Critical couplings of the finite-range well r³(1 − r⁴) in four dimensions, from Birman–Schwinger traces

In the continuum in four dimensions, H = −∇² − g v(r) (ħ = 1, mass ½), with v(r) = r³(1 − r⁴) for r < 1 and v = 0 beyond. Bound states with ℓ = 0 appear at couplings g₁ < g₂ < …. Bound the first two from the sums Tₙ = Σⱼ gⱼ⁻ⁿ, then repeat for ℓ = 1 and for ℓ = 2.

Bounds are rounded outwards (lower ones down, upper ones up). Percentages come from the printed numbers.

At zero energy the radial function is f, with f″ + 3f′/r = −g v f and f(0) = 1. It joins 1/r² at r = 1 when the Jost function D(g) = f(1) + f′(1)/2 vanishes. In f = Σ(−g)ⁿfₙ, with f₀ = 1, the step from v fₙ to fₙ₊₁ turns r^p into r^(p+2)/((p + 2)(p + 4)). With D = Σ(−g)ⁿdₙ, so that dₙ₊₁ = ∫₀¹ r v fₙ dr/2:

v f₀ = r³ − r⁷
f₁ = r⁵/35 − r⁹/99
d₁ = 1/10 − 1/18 = 2/45 ≈ 0.04444444
v f₁ = r⁸/35 − 134r¹²/3465 + r¹⁶/99
f₂ = r¹⁰/4200 − 67r¹⁴/388080 + r¹⁸/35640
d₂ = 1/700 − 67/48510 + 1/3564 = 358/1091475 ≈ 0.0003279965
d₃ ≈ 9.710724×10⁻⁷, d₄ ≈ 1.543599×10⁻⁹

Decimals are shown rounded, and later steps use unrounded values. D is the determinant Π(1 − g/gⱼ) of a positive kernel, so T₁ = d₁, T₂ = d₁T₁ − 2d₂, and so on by Newton's identities:

T₂ = 4/2025 − 716/1091475 = 32/24255 ≈ 0.001319316
T₃ = 64/1091475 − 716/49116375 + 500231/171710847000 = 569/12113640 ≈ 0.00004697184
T₄ ≈ 2.087637×10⁻⁶ − 4.32731×10⁻⁷ + 4.3159×10⁻⁸ − 6.174×10⁻⁹ ≈ 1.691891×10⁻⁶

Positivity means Tₙ^(−1/n) < g₁ < Tₙ₋₁/Tₙ. By Bonferroni's inequalities, the first zero of D cut off at order n is a lower bound for odd n and an upper one for even n. A validated node count gives 27.728282 < g₁ < 27.728283, and brackets give each printed bound's relative error, from the middle of that interval.

n | Tₙ^(−1/n) | Tₙ₋₁/Tₙ | zero at order n
1 | 22.5 (19%) | none | 22.5 (19%)
2 | 27.53 (0.72%) | 33.7 (22%) | 28.50 (2.8%)
3 | 27.715 (0.048%) | 28.09 (1.3%) | 27.697 (0.11%)
4 | 27.7272 (0.0039%) | 27.763 (0.13%) | 27.72916 (0.0032%)

Four traces also define a 2×2 Ritz problem, (T₁ − gT₂)(T₃ − gT₄) = (T₂ − gT₃)², or g² − 512.8934g + 13459.63 = 0. Its roots G₁ ≈ 27.7432 and G₂ ≈ 485.15 give g₁ ≤ 27.744, 2.2 times closer than T₃/T₄, and g₂ ≤ 486. Taking G₂⁻⁴ ≈ 1.81×10⁻¹¹ out of T₄ raises that trace's bound from 27.72725 to g₁ ≥ 27.72733, which removes 7.7% of its error. Taking G₁⁻² ≈ 0.00129923 out of T₂ gives g₂ ≥ 223, which is 12% below the node count's g₂ ≈ 252.55.

For ℓ = 1, the divisor is (p + 2)(p + 6) and D = f(1) + f′(1)/4:
v f₀ = r³ − r⁷
f₁ = r⁵/45 − r⁹/117
d₁ = 1/20 − 1/36 = 1/45 ≈ 0.02222222
v f₁ = r⁸/45 − 2r¹²/65 + r¹⁶/117
f₂ = r¹⁰/6300 − r¹⁴/8190 + r¹⁸/46332
d₂ = 1/1800 − 1/1820 + 1/8424 = 23/184275 ≈ 0.0001248135
d₃ ≈ 3.122984×10⁻⁷, d₄ ≈ 4.398564×10⁻¹⁰
T₂ = 1/2025 − 46/184275 = 1/4095 ≈ 0.0002442002
T₃ = 1/184275 − 23/8292375 + 37346/39861446625 = 212/59053995 ≈ 3.589935×10⁻⁶
T₄ ≈ 7.977633×10⁻⁸ − 3.047948×10⁻⁸ + 6.939965×10⁻⁹ − 1.759425×10⁻⁹ ≈ 5.447739×10⁻⁸
Then g² − 803.2174g + 48447.58 = 0, so 65.456 ≤ g₁ ≤ 65.69 and, from T₂, 283 ≤ g₂ ≤ 738.

For ℓ = 2, the divisor is (p + 2)(p + 8) and D = f(1) + f′(1)/6:
v f₀ = r³ − r⁷
f₁ = r⁵/55 − r⁹/135
d₁ = 1/30 − 1/54 = 2/135 ≈ 0.01481481
v f₁ = r⁸/55 − 38r¹²/1485 + r¹⁶/135
f₂ = r¹⁰/8800 − 19r¹⁴/207900 + r¹⁸/58320
d₂ = 1/3300 − 19/62370 + 1/14580 = 94/1403325 ≈ 0.00006698377
d₃ ≈ 1.448033×10⁻⁷, d₄ ≈ 1.827707×10⁻¹⁰
T₂ = 4/18225 − 188/1403325 = 8/93555 ≈ 0.00008551120
T₃ = 16/12629925 − 188/189448875 + 575431/1324626534000 = 271/382287600 ≈ 7.088904×10⁻⁷
T₄ ≈ 1.05020796×10⁻⁸ − 5.7278624×10⁻⁹ + 2.1452345×10⁻⁹ − 7.310830×10⁻¹⁰ ≈ 6.188369×10⁻⁹
Then g² − 1165.566g + 119700.0 = 0, so 112.75 ≤ g₁ ≤ 113.81 and, from T₂, 346 ≤ g₂ ≤ 1052.

In these two cases node counts give g₁ ≈ 65.479 and 112.88, and g₂ ≈ 338.31 and 433.06, so g₂/g₁ goes from 9.11 to 5.17 and 3.84. Bargmann's 1/T₁ now falls short of g₁ by 31% and 40%, and T₂^(−1/2) by 2.3% and 4.2%. Since 113.81 < 223, the first ℓ = 2 level binds before the second ℓ = 0 level.